Thermal magnetization of the spin-½ transverse-field Ising antiferromagnet on the comb at T = 4

The infinite comb has sites A and B in each cell (x). With a bare letter meaning cell 0, the bonds of type 1 are the translates of A–A(1); those of type 2 are the translates of A–B. Each site has Pauli matrices X, Y, Z, and H is the sum of XᵢXⱼ over bonds of type 1, (1/2) XᵢXⱼ over bonds of type 2 and −(1/2) Zᵢ over sites. Bound ⟨Z₁⟩, where spin 1 is on A, in any equilibrium state at temperature T = 4 that has all of H's symmetries.

Bounds are rounded outwards (lower ones down, upper ones up), unless marked "about". Gaps come from the printed numbers.

In equilibrium no local operator a can lower the free energy, which gives the energy–entropy balance ⟨a†[H,a]⟩/T ≥ ⟨a†a⟩ ln(⟨a†a⟩/⟨aa†⟩). The right side is convex, and so at least its tangent (1 + t)⟨a†a⟩ − c⟨aa†⟩ whenever c ≥ eᵗ.

Number the nearby sites 2 = A(1), 3 = A(−1), 4 = B, 5 = A(2), 6 = B(1). Then [H, X₁] = −iY₁ and [H, Z₁] = −2iY₁X₂ − 2iY₁X₃ − iY₁X₄, and so on. Symmetry, with complex conjugation, reduces the averages needed below to m₁ = ⟨Z₁⟩, m₂ = ⟨X₁X₂⟩, m₃ = ⟨X₁X₄⟩, m₄ = ⟨Y₁Y₂⟩, m₅ = ⟨Z₁X₂X₃⟩, m₆ = ⟨Z₁X₂X₄⟩, m₇ = ⟨X₂X₃⟩ and m₈ = ⟨X₂X₄⟩. Each inequality is scaled to whole numbers.

For a lower bound:
a = X₁X₂ has ⟨a†a⟩ = 1, ⟨aa†⟩ = 1 and ⟨a†[H,a]⟩ = 2m₁, and with t = 0, c = 1 gives m₁ ≥ 0.
So m₁ ≥ 0.

For an upper bound:
a = X₂ − iY₂ has ⟨a†a⟩ = 2 + 2m₁, ⟨aa†⟩ = 2 − 2m₁ and ⟨a†[H,a]⟩ = 2 + 2m₁ − 4m₂ − m₃, and with t = 1/2, c = 5/3 gives 10 − 70m₁ − 12m₂ − 3m₃ ≥ 0.
a = X₂ − iY₂ + X₁Z₂ has ⟨a†a⟩ = 3 + 2m₁ − 2m₂, ⟨aa†⟩ = 3 − 2m₁ + 2m₂ and ⟨a†[H,a]⟩ = 6 + 5m₁ − 9m₂ − 2m₃ − m₄ + 2m₅ + m₆ + 4m₇ + 2m₈, and with t = 1, c = 11/4 gives 15 − 33m₁ + 29m₂ − 2m₃ − m₄ + 2m₅ + m₆ + 4m₇ + 2m₈ ≥ 0.
Added with weights 3, 1, these make 45 − 243m₁ − 7m₂ − 11m₃ − m₄ + 2m₅ + m₆ + 4m₇ + 2m₈ ≥ 0. As no m exceeds 1 in size, m₁ ≤ 73/243, about 0.300.

Imposing this for every a on k connected sites, at 12 equally spaced t up to ±0.6875, with stationarity and positive density matrices on k + 1 sites, is a semidefinite program. Gaps are relative to a 14-site cluster's uncertified 0.12.
k | shapes of k sites | unknown averages | m₁ ≥ | m₁ ≤ | gap | time
1 | 2 | 8 | 0.056 | 0.238 | 152% | 0.2 s
2 | 2 | 26 | 0.089 | 0.162 | 61% | 0.3 s
3 | 2 | 134 | 0.103 | 0.140 | 31% | 2 s

At k = 3, the range is [−0.763, 0.763] without the balance inequalities, [0.102, 0.197] with only the negative t, [0.088, 0.141] with only the positive t, and [0.100, 0.142] with four t up to ±0.5625. Leaving out stationarity gives [0.096, 0.149]. At other temperatures, with the t spaced to suit, it is [0.030, 0.033] at T = 16, [0.058, 0.066] at T = 8, [0.164, 0.277] at T = 2 and [0.200, 0.456] at T = 1.